From DQG towards DQG+T1+T2, one inequality at a time: diphosphorus (P₂) at 3.2 Å, (6e, 6o)

The bond is stretched from 1.89 to 3.2 Å. H is the Coulomb Hamiltonian of 6 electrons in the 6 natural orbitals of a ¹Ag CASSCF/cc-pVTZ solution, with 12 inner orbitals (4 ag, 1 b₂g, 1 b₃g, 4 b₁u, 1 b₂u, 1 b₃u) kept full. This finite model is defined by its integrals in double precision, and its lower bounds say nothing about the continuum.

Orbitals (D2h labels; main atomic weights):
1 (ag): σ; P 3p 100%
2 (b₂u), 3 (b₃u): π; P 3p 100%
4 (b₂g), 5 (b₃g): π*; P 3p 100%
6 (b₁u): σ*; P 3p 99%

The determinant Φ with occupations |222000⟩ lies at −681.1238 hartree. E is H's lowest singlet eigenvalue, in millihartree (mEh) from there, and −E will be called the correlation energy. Starting from the DQG lower bound, how much does each short violated inequality of type T1 or T2 buy?

Energy bounds are rounded outwards (lower ones down, upper ones up). The gaps and percentages that follow come from the printed numbers.

⟨H⟩ is linear in the one- and two-electron density matrices (the moments), so its minimum under conditions that every state obeys is a lower bound, here certified in interval arithmetic. The minimizing moments are called the optimum. With annihilators a, occupations n = a†a and their total N, ⟨B†B⟩ ≥ 0 for any linear combination B of monomials aa (D), a†a† (Q) or a†a (G). For aaa (T1) or a†aa (T2), the three-electron terms cancel in ⟨B†B + BB†⟩ ≥ 0. The moments are spin-invariant, and obey the sum rules ⟨X(N − 6)⟩ = ⟨XS_z⟩ = 0 for X = 1 or a†a.

Full CI (32 ¹Ag functions) gives a state Ψ with the leading weights |222000⟩ 0.207, |211110⟩ 0.150, |220200⟩ 0.118, |202020⟩ 0.118, |200220⟩ 0.073, |121101⟩ 0.058 and occupations 1.528, 1.168, 1.168, 0.832, 0.832, 0.472. With such a weight, Φ may lie well above the Hartree–Fock determinant, which would make relative gaps look smaller. Ψ proves E ≤ −316.496 and is numerically exact, so a lower bound's gap to that is its own slack. DQG gives E ≥ −322.91, a gap of 2.0% of the correlation energy, and DQG+T1+T2 gives E ≥ −316.981 (0.15%, in 0.1 s). Each step below finds a few monomials that expose a violation in the last optimum, imposes the condition on all their combinations (a small block of its matrix), and minimizes again. Progress is given as a share of the way from DQG to DQG+T1+T2. Moments are uncertified, and those of the DQG optimum include the occupations 1.585, 1.191, 1.191, 0.809, 0.809, 0.416.

Step 1. The optimum violates T2 on orbitals 1 [σ], 2 [π], 5 [π*] and 6 [σ*]. Take B₁ = a†₆↓a₅↑a₁↓ and B₂ = a†₆↓a₆↑a₂↓ (braces are anticommutators).
rounded mean of | Ψ | DQG
{B₁†, B₁} = n₁↓n₅↑(1−n₆↓) + (1−n₁↓)(1−n₅↑)n₆↓ = n₆↓ + n₁↓n₅↑ − n₁↓n₆↓ − n₅↑n₆↓ | 0.370 | 0.379
{B₂†, B₂} = n₂↓n₆↑(1−n₆↓) + (1−n₂↓)(1−n₆↑)n₆↓ | 0.123 | 0.016
{B₁†, B₂} = [(1−n₆↓) + n₆↓]a†₁↓a†₅↑a₆↑a₂↓ = a†₁↓a†₅↑a₆↑a₂↓ | −0.165 | −0.132
In the last column the cross term's size exceeds the Cauchy–Schwarz limit √(0.379×0.016) = 0.078. For B = B₁ + 2B₂, ⟨B†B + BB†⟩ = 0.379 + 4×0.016 − 4×0.132 = −0.085, against 0.202 in Ψ. Then E ≥ −322.36, up by 0.55, and 9.3% of the way.

Step 2. The optimum violates T2 on orbitals 2, 3 [π], 4, 5 [π*] and 6 [σ*]. Take B₁ = a†₆↓a₃↑a₂↑ and B₂ = a†₆↓a₅↑a₄↑.
rounded mean of | Ψ | after step 1
{B₁†, B₁} = n₂↑n₃↑(1−n₆↓) + (1−n₂↑)(1−n₃↑)n₆↓ = n₆↓ + n₂↑n₃↑ − n₂↑n₆↓ − n₃↑n₆↓ | 0.264 | 0.278
{B₂†, B₂} = n₄↑n₅↑(1−n₆↓) + (1−n₄↑)(1−n₅↑)n₆↓ | 0.132 | 0.002
{B₁†, B₂} = [(1−n₆↓) + n₆↓]a†₂↑a†₃↑a₅↑a₄↑ = a†₂↑a†₃↑a₅↑a₄↑ | −0.108 | −0.110
In the last column the cross term's size exceeds the Cauchy–Schwarz limit √(0.278×0.002) = 0.024. For B = B₁ + 2B₂, ⟨B†B + BB†⟩ = 0.278 + 4×0.002 − 4×0.110 = −0.154, against 0.360 in Ψ. Then E ≥ −322.33, up by 0.03, and 9.8% of the way.

Step 3. The optimum violates T2 on orbitals 3 [π], 4, 5 [π*] and 6 [σ*]. Take B₁ = a†₃↓a₅↑a₃↑, B₂ = a†₄↓a₅↑a₄↑ and B₃ = a†₆↓a₆↑a₅↑.
rounded mean of | Ψ | after step 2
{B₁†, B₁} = n₃↑(1−n₃↓)n₅↑ + (1−n₃↑)n₃↓(1−n₅↑) = n₃↓ − n₃↑n₃↓ + n₃↑n₅↑ − n₃↓n₅↑ | 0.082 | 0.075
{B₂†, B₂} = n₄↑(1−n₄↓)n₅↑ + (1−n₄↑)n₄↓(1−n₅↑) | 0.076 | 0.073
{B₃†, B₃} = n₅↑n₆↑(1−n₆↓) + (1−n₅↑)(1−n₆↑)n₆↓ | 0.059 | 0.021
{B₁†, B₂} = [n₅↑ + (1−n₅↑)]a†₃↑a†₄↓a₄↑a₃↓ = a†₃↑a†₄↓a₄↑a₃↓ | 0.046 | 0.055
{B₁†, B₃} = −[n₅↑ + (1−n₅↑)]a†₃↑a†₆↓a₆↑a₃↓ = −a†₃↑a†₆↓a₆↑a₃↓ | 0.026 | −0.011
{B₂†, B₃} = −[n₅↑ + (1−n₅↑)]a†₄↑a†₆↓a₆↑a₄↓ = −a†₄↑a†₆↓a₆↑a₄↓ | 0.038 | 0.046
For B = B₁ − B₂ + B₃, the last column gives ⟨B†B + BB†⟩ = 0.075 + 0.073 + 0.021 − 2×0.055 − 2×0.011 − 2×0.046 = −0.055, against 0.101 in Ψ. Then E ≥ −321.81, up by 0.52, and 19% of the way.

Step 4. The optimum violates T2 on orbitals 1 [σ], 3 [π] and 5 [π*]. Take B₁ = a†₅↓a₅↑a₃↑ and B₂ = a†₁↓a₃↑a₁↑.
rounded mean of | Ψ | after step 3
{B₁†, B₁} = n₃↑n₅↑(1−n₅↓) + (1−n₃↑)(1−n₅↑)n₅↓ = n₅↓ + n₃↑n₅↑ − n₃↑n₅↓ − n₅↑n₅↓ | 0.082 | 0.001
{B₂†, B₂} = n₁↑(1−n₁↓)n₃↑ + (1−n₁↑)n₁↓(1−n₃↑) | 0.059 | −0.005
{B₁†, B₂} = −[n₃↑ + (1−n₃↑)]a†₁↓a†₅↑a₅↓a₁↑ = −a†₁↓a†₅↑a₅↓a₁↑ | 0.026 | −0.023
The last column's −0.005 for B₂ is already impossible, and the cross term makes it worse. For B = B₁ + B₂, ⟨B†B + BB†⟩ = 0.001 − 0.005 − 2×0.023 = −0.050, against 0.193 in Ψ. Then E ≥ −321.76, up by 0.05, and 19% of the way.

Step 5. The optimum violates T1 on orbitals 1 [σ], 2 [π], 5 [π*] and 6 [σ*]. Take B₁ = a₆↓a₆↑a₅↑, B₂ = a₆↑a₂↓a₁↑ and B₃ = a₆↓a₂↑a₁↑.
rounded mean of | Ψ | after step 4
{B₁†, B₁} = n₅↑n₆↑n₆↓ + (1−n₅↑)(1−n₆↑)(1−n₆↓) = 1 − n₅↑ − n₆↑ − n₆↓ + n₅↑n₆↑ + n₅↑n₆↓ + n₆↑n₆↓ | 0.462 | 0.542
{B₂†, B₂} = n₁↑n₂↓n₆↑ + (1−n₁↑)(1−n₂↓)(1−n₆↑) | 0.096 | 0.041
{B₃†, B₃} = n₁↑n₂↑n₆↓ + (1−n₁↑)(1−n₂↑)(1−n₆↓) | 0.027 | 0.002
{B₁†, B₂} = −[n₆↑ + (1−n₆↑)]a†₅↑a†₆↓a₂↓a₁↑ = −a†₅↑a†₆↓a₂↓a₁↑ | 0.180 | 0.159
{B₁†, B₃} = [n₆↓ + (1−n₆↓)]a†₅↑a†₆↑a₂↑a₁↑ = a†₅↑a†₆↑a₂↑a₁↑ | −0.077 | −0.046
{B₂†, B₃} = [n₁↑ + (1−n₁↑)]a†₂↓a†₆↑a₆↓a₂↑ = a†₂↓a†₆↑a₆↓a₂↑ | −0.026 | 0.013
For B = B₁ − 2B₂ + 2B₃, the last column gives ⟨B†B + BB†⟩ = 0.542 + 4×0.041 + 4×0.002 − 4×0.159 − 4×0.046 − 8×0.013 = −0.210, against 0.134 in Ψ. Then E ≥ −321.45, up by 0.31, and 25% of the way.

Step 6. The optimum violates T1 on orbitals 2, 3 [π] and 4, 5 [π*]. Take B₁ = a₅↓a₅↑a₃↑ and B₂ = a₅↑a₄↓a₂↑.
rounded mean of | Ψ | after step 5
{B₁†, B₁} = n₃↑n₅↑n₅↓ + (1−n₃↑)(1−n₅↑)(1−n₅↓) = 1 − n₃↑ − n₅↑ − n₅↓ + n₃↑n₅↑ + n₃↑n₅↓ + n₅↑n₅↓ | 0.336 | 0.477
{B₂†, B₂} = n₂↑n₄↓n₅↑ + (1−n₂↑)(1−n₄↓)(1−n₅↑) | 0.154 | 0.057
{B₁†, B₂} = −[n₅↑ + (1−n₅↑)]a†₃↑a†₅↓a₄↓a₂↑ = −a†₃↑a†₅↓a₄↓a₂↑ | 0.219 | 0.200
In the last column the cross term's size exceeds the Cauchy–Schwarz limit √(0.477×0.057) = 0.165. For B = B₁ − 2B₂, ⟨B†B + BB†⟩ = 0.477 + 4×0.057 − 4×0.200 = −0.095, against 0.076 in Ψ. Then E ≥ −321.36, up by 0.09, and 26% of the way.

Step 7. The optimum violates T2 on orbitals 1 [σ], 2 [π], 5 [π*] and 6 [σ*]. Take B₁ = a†₁↓a₆↓a₂↑ and B₂ = a†₁↓a₅↓a₁↑.
rounded mean of | Ψ | after step 6
{B₁†, B₁} = (1−n₁↓)n₂↑n₆↓ + n₁↓(1−n₂↑)(1−n₆↓) = n₁↓ − n₁↓n₂↑ − n₁↓n₆↓ + n₂↑n₆↓ | 0.370 | 0.405
{B₂†, B₂} = n₁↑(1−n₁↓)n₅↓ + (1−n₁↑)n₁↓(1−n₅↓) | 0.123 | 0.026
{B₁†, B₂} = [(1−n₁↓) + n₁↓]a†₂↑a†₆↓a₅↓a₁↑ = a†₂↑a†₆↓a₅↓a₁↑ | −0.165 | −0.140
In the last column the cross term's size exceeds the Cauchy–Schwarz limit √(0.405×0.026) = 0.103. For B = B₁ + 3B₂, ⟨B†B + BB†⟩ = 0.405 + 9×0.026 − 6×0.140 = −0.201, against 0.487 in Ψ. Then E ≥ −321.20, up by 0.16, and 29% of the way.

Step 8. The optimum violates T1 on orbitals 1 [σ], 2 [π], 5 [π*] and 6 [σ*]. Take B₁ = a₆↑a₂↓a₂↑, B₂ = a₅↑a₂↑a₁↓ and B₃ = a₅↓a₂↑a₁↑.
rounded mean of | Ψ | after step 7
{B₁†, B₁} = n₂↑n₂↓n₆↑ + (1−n₂↑)(1−n₂↓)(1−n₆↑) = 1 − n₂↑ − n₂↓ − n₆↑ + n₂↑n₂↓ + n₂↑n₆↑ + n₂↓n₆↑ | 0.300 | 0.385
{B₂†, B₂} = n₁↓n₂↑n₅↑ + (1−n₁↓)(1−n₂↑)(1−n₅↑) | 0.125 | 0.061
{B₃†, B₃} = n₁↑n₂↑n₅↓ + (1−n₁↑)(1−n₂↑)(1−n₅↓) | 0.041 | 0.006
{B₁†, B₂} = −[n₂↑ + (1−n₂↑)]a†₂↓a†₆↑a₅↑a₁↓ = −a†₂↓a†₆↑a₅↑a₁↓ | 0.165 | 0.153
{B₁†, B₃} = −[n₂↑ + (1−n₂↑)]a†₂↓a†₆↑a₅↓a₁↑ = −a†₂↓a†₆↑a₅↓a₁↑ | −0.071 | −0.049
{B₂†, B₃} = [n₂↑ + (1−n₂↑)]a†₁↓a†₅↑a₅↓a₁↑ = a†₁↓a†₅↑a₅↓a₁↑ | −0.026 | 0.006
For B = B₁ − 2B₂ + 2B₃, the last column gives ⟨B†B + BB†⟩ = 0.385 + 4×0.061 + 4×0.006 − 4×0.153 − 4×0.049 − 8×0.006 = −0.203, against 0.228 in Ψ. Then E ≥ −321.12, up by 0.08, and 30% of the way.

Some later steps, taken in the same way:
step | type | the block's lowest eigenvalue | E ≥ | of the way | gap over −E
10 | T2 | −0.012 | −320.74 | 37% | 1.3%
15 | T1 | −0.0071 | −320.09 | 48% | 1.1%
20 | T2 | −0.0076 | −319.86 | 51% | 1.1%
30 | T1 | −0.010 | −319.36 | 60% | 0.90%
40 | T1 | −0.0070 | −318.72 | 71% | 0.70%

At step 10, withdrawing the block of step 1, 2, 3, 4, 5, 6, 7 or 8 would cost under 0.01, under 0.01, 1.11, under 0.01, 0.38, 0.03, under 0.01 or 0.01 mEh. After step 40, the whole matrices still have an eigenvalue of −0.010 in T1 and −0.019 in T2.